The monomer–dimer gas on a two-dimensional net with coordination 2, 4 and 5

The infinite net has sites A to E in each cell (r₁,r₂). The bonds are A–A(0,1), A–B, A–E, A–E(0,−1), B–C, C–C(0,1), C–D, D–D(0,1), D–E(−1,0), E–E(0,1) and their translates, where a bare letter means cell 0. Dimers cover bonds, no two sharing a site, with activity z = 1/4. Bound the pressure p = lim (ln Z)/N per site.

Bounds are rounded outwards (lower ones down, upper ones up). Gaps and percentages come from the printed numbers.

By Heilmann–Lieb the matching polynomial's roots are real, with squares x ≤ 4(5 − 1) = 16. So p is the mean of g(x) = ½ ln(1 + (1/4)x), whose derivatives alternate in sign. By Godsil, ⟨xᵏ⟩ counts closed walks of length 2k on the tree of self-avoiding paths.

From A, the paths of 1, 2, … steps number 5, 17, 53, 161, 466, and the closed walks of 2, 4, … steps 5, 5² + 4×4 + 1 = 42, 5³ + 2×5×17 + 4×4² + 1² + 53 = 413, then 4372 and 48241.
From B, the paths of 1, 2, … steps number 2, 7, 25, 74, 226, and the closed walks of 2, 4, … steps 2, 2² + 4 + 3 = 11, 2³ + 2×2×7 + 4² + 3² + 25 = 86, then 787 and 7854.
From C, the paths of 1, 2, … steps number 4, 10, 28, 90, 292, and the closed walks of 2, 4, … steps 4, 4² + 1 + 3×3 = 26, 4³ + 2×4×10 + 1² + 3×3² + 28 = 200, then 1696 and 15416.
From D, the paths of 1, 2, … steps number 4, 13, 43, 126, 368, and the closed walks of 2, 4, … steps 4, 4² + 3×3 + 4 = 29, 4³ + 2×4×13 + 3×3² + 4² + 43 = 254, then 2449 and 25052.
From E, the paths of 1, 2, … steps number 5, 19, 59, 167, 472, and the closed walks of 2, 4, … steps 5, 5² + 4×4 + 3 = 44, 5³ + 2×5×19 + 4×4² + 3² + 59 = 447, then 4832 and 54037.
With two rings of 3 bonds per cell, the mean first departs from that on the tree of all non-reversing paths at k = 3: 1412/5 − 6×2/5 = 280.

For k = 0, 1, …, the moments mₖ = ⟨xᵏ⟩ begin 1, 4, 152/5, 280, 14136/5, 30120, 1661228/5, 18769946/5. The means of (16 − x)xᵏ begin 12, 168/5, 1032/5, 8264/5, 75576/5, 748372/5.

A Gauss, Radau or Lobatto rule replaces the spectrum by a few weighted nodes with the same moments up to order K, fixing none, one or both ends of x's range as nodes. The others are the roots of a polynomial that is orthogonal under the weight which vanishes at those ends. The rule integrates a Hermite interpolant of g, whose remainder has one sign, so rules with a node at 0 give lower bounds and the others upper bounds.
K = 1: Lobatto gives (3/4) g(0) + (1/4) g(16), so p ≥ 0.201.
   Gauss gives g(4), so p ≤ 0.347.
K = 2: Radau gives (9/19) g(0) + (10/19) g(38/5), so p ≥ 0.280.
   Radau gives (10/11) g(14/5) + (1/11) g(16) ≈ 0.2412 + 0.0732, so p ≤ 0.315.
K = 3: Lobatto gives (351/860) g(0) + 0.5549 g(43/7) + (17/460) g(16) ≈ 0 + 0.2582 + 0.0297, so p ≥ 0.2879.
   Gauss, from the roots of 5x² − 55x + 68, gives 0.6838 g((55 − 3√185)/10) + 0.3162 g((55 + 3√185)/10) ≈ 0.10384 + 0.19325, so p ≤ 0.2971.
K = 4: Radau, from the roots of 153x² − 2185x + 5896, gives 0.3065 g(0) + 0.4816 g(3.612) + 0.211866 g(10.6691) ≈ 0 + 0.15494 + 0.13765, so p ≥ 0.2925.
   Radau, from the roots of 351x² − 3359x + 3368, gives 0.62344 g(1.1380) + 0.3613 g(8.432) + 0.01526 g(16) ≈ 0.07805 + 0.20485 + 0.01228, so p ≤ 0.2952.
K = 5: Lobatto, from the roots of 2526x² − 32565x + 75787, gives 0.2776 g(0) + 0.46354 g(3.0478) + 0.252504 g(9.84415) + 0.0063467 g(16) ≈ 0 + 0.131279 + 0.156750 + 0.005107, so p ≥ 0.29313.
   Gauss, from the roots of 2259x³ − 39780x² + 169763x − 102260, gives 0.50296 g(0.71836) + 0.345487 g(5.56246) + 0.151556 g(11.3287) ≈ 0.041536 + 0.150555 + 0.101803, so p ≤ 0.29390.
K = 6: Radau, from the roots of 20452x³ − 422637x² + 2429329x − 3333784, gives 0.2214 g(0) + 0.3983 g(2.002) + 0.2630 g(6.953) + 0.11734 g(11.710) ≈ 0 + 0.08081 + 0.13246 + 0.08026, so p ≥ 0.29353.
   Radau, from the roots of 1683132x³ − 27488955x² + 105909159x − 55559000, gives 0.46991 g(0.62083) + 0.345257 g(4.93318) + 0.182369 g(10.7780) + 0.002467 g(16) ≈ 0.033899 + 0.138703 + 0.119164 + 0.001985, so p ≤ 0.29376.

Gaps are relative to the last row's midpoint, p ≈ 0.294, and some odd K are skipped.
K | p ≥ | p ≤ | gap/p
6 | 0.29353 | 0.29376 | 0.078%
7 | 0.293573 | 0.293639 | 0.022%
8 | 0.293607 | 0.293627 | 0.0068%
10 | 0.2936138 | 0.2936158 | 0.00068%
12 | 0.29361452 | 0.29361472 | 6.8×10⁻⁵%
These rules and 15 exact moments took 3 s. The Mayer series begins 1/2 − 19/40 + 35/48 − 1767/1280 ≈ −0.6263, with growing terms from the second on. Over a range of z, K = 8 gives:
z | p ≥ | p ≤
1/16 | 0.103151 | 0.103152
1/8 | 0.179631 | 0.179633
1/4 | 0.293607 | 0.293627
1/2 | 0.44876 | 0.44906
1 | 0.6434 | 0.6457
5/2 | 0.950 | 0.964

The covered share of the sites is ρ = ⟨zx/(1 + zx)⟩. Its derivatives in x alternate too, and the rules without the top node are Padé approximants. These are the first few.
ρ ≤ 4z/(1 + 4z) = 0.5000
ρ ≥ 20z/(5 + 38z) ≥ 0.3448
ρ ≤ (20z + 68z²)/(5 + 55z + 68z²) ≤ 0.4022
ρ ≥ (3060z + 20444z²)/(765 + 10925z + 29480z²) ≥ 0.3826
ρ ≤ (45180z + 452232z² + 511300z³)/(11295 + 198900z + 848815z² + 511300z³) ≤ 0.3896
K = 12 gives 0.3878497 ≤ ρ ≤ 0.3878521. The Bethe approximation, which ignores rings, gives p ≈ 0.29384, and that lies 0.077% of p above the upper bound.